Adsorption–desorption dynamics of a lattice gas with excluded distances

Each site of an infinite chain is empty (0) or holds a particle (1). There may be no pair of particles at distance 3. A configuration's weight has a factor 1/2 for each pair of particles at distance 1 and 1/2 for each pair of particles at distance 2. A particle leaves at rate 1, and an empty site fills at the rate new weight/old weight. Bound the generator's gap Δ in equilibrium.

All bounds are rounded outwards (lower ones down, upper ones up). The percentage width comes from the printed bounds, as does the percentage after “at least”, which is rounded down.

Minus the generator is H = Σhᵢ, where hᵢ flips site i (the dot), and is a projector times the sum g of its two rates:
context | 0 → 1 | 1 → 0 | g
000·000 | 1 | 1 | 2
000·010 000·100 001·000 010·000 | 1/2 | 1 | 3/2
000·110 001·100 010·010 011·000 | 1/4 | 1 | 5/4
Elsewhere its value is forced.
The moves connect all fillings of 4 or more sites, so only constants are invariant.

Path coupling gives Δ ≥ κ if a one-site difference between two copies always heals faster, by κ, than it spreads. It spreads to a neighbour at the difference of that neighbour's two flip rates. The worst contexts, one for each net rate:
context | healing rate | spreading rates at offsets −3,−2,−1,1,2,3 | net
000000·000101 | 2 | 1, 1/2, 1/2, 0, 1/4, 0 | −1/4
000000·000011 | 2 | 1, 1/2, 1/2, 1/2, 0, 0 | −1/2
000000·000100 | 2 | 1, 1/2, 1/2, 0, 1/4, 1/2 | −3/4
000000·000001 | 2 | 1, 1/2, 1/2, 1/2, 1/2, 0 | −1
000000·000000 | 2 | 1, 1/2, 1/2, 1/2, 1/2, 1 | −2
So it fails.

On 2 free sites (in parentheses) between fixed ones, the nonzero blocks of H are
000(00,01,10,11)000: [[4,−2,−2,0], [−2,3,0,−1], [−2,0,3,−1], [0,−2,−2,4]]/2, eigenvalues 0, 3/2, 2, 7/2
000(00,10)001 (and 1 more with this spectrum): [[1,−1], [−1,1]], eigenvalues 0, 2
000(00,01)010 (and 7 more with this spectrum): [[1,−1], [−2,2]]/2, eigenvalues 0, 3/2
000(00,01,10,11)100 (and 1 more with this spectrum): [[4,−2,−2,0], [−4,5,0,−1], [−4,0,5,−1], [0,−4,−4,8]]/4, characteristic polynomial x(4x − 5)(4x² − 17x + 17), eigenvalues 0, 5/4, (17 − √17)/8, (17 + √17)/8
000(00,01)110 (and 7 more with this spectrum): [[1,−1], [−4,4]]/4, eigenvalues 0, 5/4

On 3 free sites, the slowest blocks of H are
000(000,001,010,011,100,101,110,111)000: [[12,−4,−4,0,−4,0,0,0], [−4,8,0,−2,0,−2,0,0], [−4,0,8,−2,0,0,−2,0], [0,−4,−4,9,0,0,0,−1], [−4,0,0,0,8,−2,−2,0], [0,−4,0,0,−4,9,0,−1], [0,0,−4,0,−4,0,9,−1], [0,0,0,−4,0,−4,−4,12]]/4, characteristic polynomial x(4x² − 17x + 16)²(4x³ − 41x² + 133x − 135), eigenvalues 0, (17 − √33)/8 (×2), 2.06, (17 + √33)/8 (×2), 3.46, …
000(000,001,100,101)010 (and 1 more with this spectrum): [[6,−2,−4,0], [−4,6,0,−2], [−4,0,5,−1], [0,−4,−4,8]]/4, characteristic polynomial x(16x³ − 100x² + 196x − 121), eigenvalues 0, 1.30, 1.91, 3.03
000(000,001,010,011)100 (and 4 more with this spectrum): [[4,−2,−2,0], [−4,5,0,−1], [−4,0,5,−1], [0,−4,−4,8]]/4, characteristic polynomial x(4x − 5)(4x² − 17x + 17), eigenvalues 0, 5/4, (17 − √17)/8, (17 + √17)/8
000(000,001)110 (and 11 more with this spectrum): [[1,−1], [−4,4]]/4, eigenvalues 0, 5/4

A short certificate, checked exactly, is M = 0.45{h₁,h₂} + 0.07{h₂,h₃} + 0.48{h₃,h₄} + 0.5{h₁,h₃} + 0.5{h₂,h₄} + {h₁,h₄} + ΣᵢΣ_P aᵢ(P) g(P) Pᵢ ≥ 0, where h = Σg(P) P, with one projector P for each context:
context | g | a₁, a₂, a₃, a₄ | g − Σa
000·000 | 2 | 0.85, 0.04, 0.04, 0.84 | 0.23
000·010 | 3/2 | 0.7, 0.05, 0.01, 0.51 | 0.23
000·100 | 3/2 | 0.65, 0.05, 0.05, 0.52 | 0.23
000·110 | 5/4 | 0.55, 0, 0.1, 0.37 | 0.23
001·000 | 3/2 | 0.55, 0.05, 0.03, 0.64 | 0.23
001·100 | 5/4 | 0.5, 0, 0, 0.52 | 0.23
010·000 | 3/2 | 0.51, 0.01, 0.05, 0.7 | 0.23
010·010 | 5/4 | 0.37, 0.15, 0.15, 0.35 | 0.23
011·000 | 5/4 | 0.3, 0.1, 0, 0.62 | 0.23
The anticommutators have total weight 1 at each distance up to 3, as in H², and farther terms commute and have products ≥ 0. So the translates of M add up to at most H² − 0.23H, and Δ ≥ 0.23.

The transfer matrix on 000, 001, 010, 011, 100, 101, 110, 111 is [[4,4,0,0,0,0,0,0], [0,0,4,2,0,0,0,0], [0,0,0,0,4,2,0,0], [0,0,0,0,0,0,4,1], [4,0,0,0,0,0,0,0], [0,0,4,0,0,0,0,0], [0,0,0,0,4,0,0,0], [0,0,0,0,0,0,4,0]]/4. From 16x⁸ − 16x⁷ − 8x⁶ + 8x⁵ − 16x⁴ − 8x³ − 2x² + 4x + 1 = 0 its top eigenvalue is 1.498, with left vector (1, 0.6674, 0.5731, 0.2227, 0.4983, 0.1913, 0.1735, 0.03716) and right (1, 0.4983, 0.5731, 0.3469, 0.6674, 0.3825, 0.4455, 0.2973). Unrounded, these give P(0000) = 0.299, P(0001) = 0.149, P(0010) = 0.114, P(0011) = 0.0346, P(0100) = 0.114, P(0101) = 0.0328, P(0110) = 0.0297, P(0111) = 0.00495, P(1000) = 0.149, P(1010) = 0.0328, P(1100) = 0.0346, P(1110) = 0.00495, which add up to 1 before rounding.

Upper bounds. A test function Σₓe^(ikx)uₓ gives Δ ≤ f/S, its Dirichlet form over its variance, per site. Below, [w] is 1 where the string w occurs and 0 elsewhere. For u = [0] at k = π, f sums probability × rate × |change|² over one direction of each move that contributes: (1→0) 0.2213 × 1 × 1. S is the Fourier sum of the covariances at all distances, and both come from unrounded values. The best few distinct bounds from each length of string, with k the best multiple of π/2 or π/3 for each u:
u | mean | covariance at distance 0, 1, … | k | S | f | Δ ≤
[0] | 0.779 | 0.172, −0.00942, −0.0113 | π | 0.3068 | 0.2213 | 0.722
[00] | 0.597 | 0.241, 0.0916, −0.0574 | π/3 | 0.6291 | 0.5106 | 0.812
[01] | 0.182 | 0.149, −0.0330, −0.000261 | π | 0.3338 | 0.2905 | 0.871
[000] | 0.448 | 0.247, 0.0983, −0.00112 | π/3 | 0.584 | 0.585 | 1.01
[010] | 0.147 | 0.125, −0.0216, 0.0111 | π | 0.297 | 0.226 | 0.761
[0010] | 0.114 | 0.101, −0.0131, −0.0131, −0.0131 | π | 0.1542 | 0.1605 | 1.05
Optimizing u on 4, 5, 6, 7, 9 sites (4, 6, 9, 18, 50 parameters, 0.1 s) gives Δ ≤ 0.722, 0.717, 0.717, 0.701, 0.701 at k = π.

Lower bounds. Let εₘ be the least nonzero level of m consecutive terms with the worst fixed boundary. Terms more than 3 apart commute, so their products are ≥ 0, and ‖h‖ ≤ 2. Squaring the block and adding its translates, as Knabe did, then gives Δ ≥ (mεₘ − 3² × 2)/(m − 3), which no length below makes positive. More flexibly, a semidefinite program makes Σᵢⱼhᵢhⱼ/(m − |i − j|) − γΣhᵢ/m + Y⊗1 − 1⊗Y ≥ 0 on the block, where Y acts on the excited states of m − 1 terms, within each class of strings that they connect. Over all translates Y cancels and only distant products are missing, so H² ≥ γH and Δ ≥ γ.
m | largest matrix | εₘ ≥ | that boundary | unknowns in Y | γ | seconds
4 | 12 | 1 | 000…000 | 109 | 0.294 | 0.3
5 | 18 | 0.9082 | 000…000 | 341 | 0.342 | 0.4
6 | 27 | 0.9082 | 000…001 | 974 | 0.401 | 0.7
7 | 45 | 0.8605 | 001…100 | 2660 | 0.620 | 5
8 | 75 | 0.8151 | 001…100 | 7198 | 0.636 | 64
9 | 125 | 0.8166 | 000…010 | – | not run | 0.2

What mattered at m = 6. Each version of that inequality is limited by a worst block state (uncertified), whose products at distance 0, 1, … add up to about the best γ, in units of its energy. With Y = 0 it has 24, <1, 26, 26, <1, 24% of its energy on successive terms, whereas Y forces equal shares.
version | % of its energy in the leading contexts | products by distance | γ
Y = 0 | 000·000: 47, 000·100: 11, 001·000: 11, 000·010: 11, the rest: 20 | 1.710, 0.133, −0.344, −1.336, 0.008, 0.011 | 0.182
no products beyond distance 3 | 000·000: 36, 000·100: 13, 001·000: 13, 000·010: 13, the rest: 25 | 1.653, 0.110, −0.243, −1.190 | 0.329
full | 000·000: 39, 000·100: 13, 001·000: 13, 000·010: 12, the rest: 23 | 1.667, 0.076, −0.165, −1.194, 0.006, 0.011 | 0.401

So 0.636 ≤ Δ ≤ 0.701, a width of 9.3% of the upper bound. The level ε₉ exceeds Δ by at least 16%.